Stark shift of pyridazine-4-carbaldehyde at 8 kV/cm

Treat pyridazine-4-carbaldehyde (SMILES O=Cc1ccnnc1), with the dihedral C(also bonded to H and N)–C–C–O near 180°, as a rigid rotor with principal axes a, b and c, ignoring nuclear spin and any torsion or inversion (whose tunnelling can average away a component of a real dipole). Its calculated dipole (B3LYP/def2-SVPD) is 1.26 D along the a axis and 0.18 D along the b axis. With no angular momentum about the field, a state is a function of the field's direction n = (x, y, z) in the frame (a, b, c). In GHz, with its rounded rotational constants, a coupling of 0.5034 per D·kV/cm and L = −i n×∇ on the unit sphere,

H = 5.67 L_x² + 1.56 L_y² + 1.23 L_z² − 5.07x − 0.72y.

Bound its lowest eigenvalue E, and how well 8 kV/cm orients the dipole. All claims are about this model, not about experiment.

Bounds, including derived ones and any figure marked "at least", are rounded outwards (lower ones down, upper ones up), and the field term's minimum is rounded down. Gaps and percentages come from the printed bounds.

The field term alone gives E ≥ −5.12087. To use the kinetic energy, take Barta's bound E ≥ min Hψ/ψ with ψ = exp(k·n). The linear part of this local energy is (2.79k_x − 5.07)x + (6.9k_y − 0.72)y, when k_z = 0, and the rest is −5.67(n×k)_x² − 1.56(n×k)_y² − 1.23(n×k)_z². Cancelling the linear part, with k ≈ (1.82, 0.104, 0), proves E ≥ −5.22, worse than before. The better choice k = (1.03, 0.08, 0) has

Hψ/ψ ≈ −2.1963x − 0.168y − 0.0079x² + 0.2027xy − 1.3049y² − 1.6913z².

Add 1.692(x² + y² + z² − 1), which is zero, and complete the squares:

1.684(x + 0.06018y − 0.6521)² + 0.381(y − 0.04702)² + 0.000708z² − 2.4089.

Done in exact fractions, this gives E ≥ −2.409.

From above, k = (1.26, 0.09, 0) has |⟨n⟩| = coth 2|k| − 1/(2|k|) = 0.617048, with |k| = 1.26321, and energy (0.617048/1.26321)(1.395·1.26² + 3.45·0.09² − 5.07·1.26 − 0.72·0.09). Hence E ≤ −2.056.

For a convergent ladder, keep the spherical harmonics up to J, and within the rest replace the field term by its minimum, about −5.12087. That lowers H and leaves only shell J + 1 coupled; higher shells lie above 1.23(J + 2)(J + 3) − 5.12087. At J = 0 the coupled levels solve E = −5.07²/[3(−2.331 − E)] − 0.72²/[3(1.779 − E)], the rest of shell 1 lies at 2.109, and the bound is the least of all these.

J | lower | Ritz (upper) | gap/|E| | time
0 | −4.4 | 0 | 212% | 5 ms
1 | −2.28 | −1.86 | 20% | 6 ms
2 | −2.076 | −2.065 | 0.53% | 6 ms
3 | −2.07277 | −2.07265 | 0.0058% | 8 ms
4 | −2.0727507 | −2.0727501 | 2.9×10⁻⁵% | 9 ms
5 | −2.0727507 | −2.0727506 | 4.8×10⁻⁶% | 10 ms

So the exponentials miss E by 16% from below and 0.81% from above, and the ladder passes them at J = 1 and J = 2. Second-order perturbation theory, −(5.07²/2.79 + 0.72²/6.9)/3 = −3.10, is too low by at least 1.0. Harmonic libration about the field, with quanta 3.549 and 4.100, gives half their sum less 5.12087, or −1.296, too high by at least 0.77. Taken alone, the dipole along a gives [−2.0570, −2.0569] and the dipole along b gives [−0.024984, −0.024983]; their sum is too low by at least 0.0091.

E is concave in the field, and its slope against the relative field is −√(5.07² + 0.72²)⟨cos⟩, for the angle between dipole and field. At 7.92 and 8.08 kV/cm it is at least −2.04108 and −2.10454, against at most −2.07275 midway. So (−2.04108 + 2.07275)/0.01 ≤ √(5.07² + 0.72²)⟨cos⟩ ≤ (−2.07275 + 2.10454)/0.01, and for pyridazine-4-carbaldehyde ⟨cos⟩ lies in [0.6184, 0.6208]. The last Ritz state has ⟨n⟩ = (0.62, 0.044, 0), uncertified, for a dipole along (0.99, 0.141, 0). The next eigenvalue of this H, 2.79 above E without a field, lies in [3.545544, 3.545545] by the last row's matrices, which is 5.61829 to 5.61830 above it.

Gaps and ratios use the printed bounds unless stated. Intermediate decimals and uncertified values are each rounded from full precision. The comparisons with E use the table's best bounds, which are tighter than the worked exponentials'.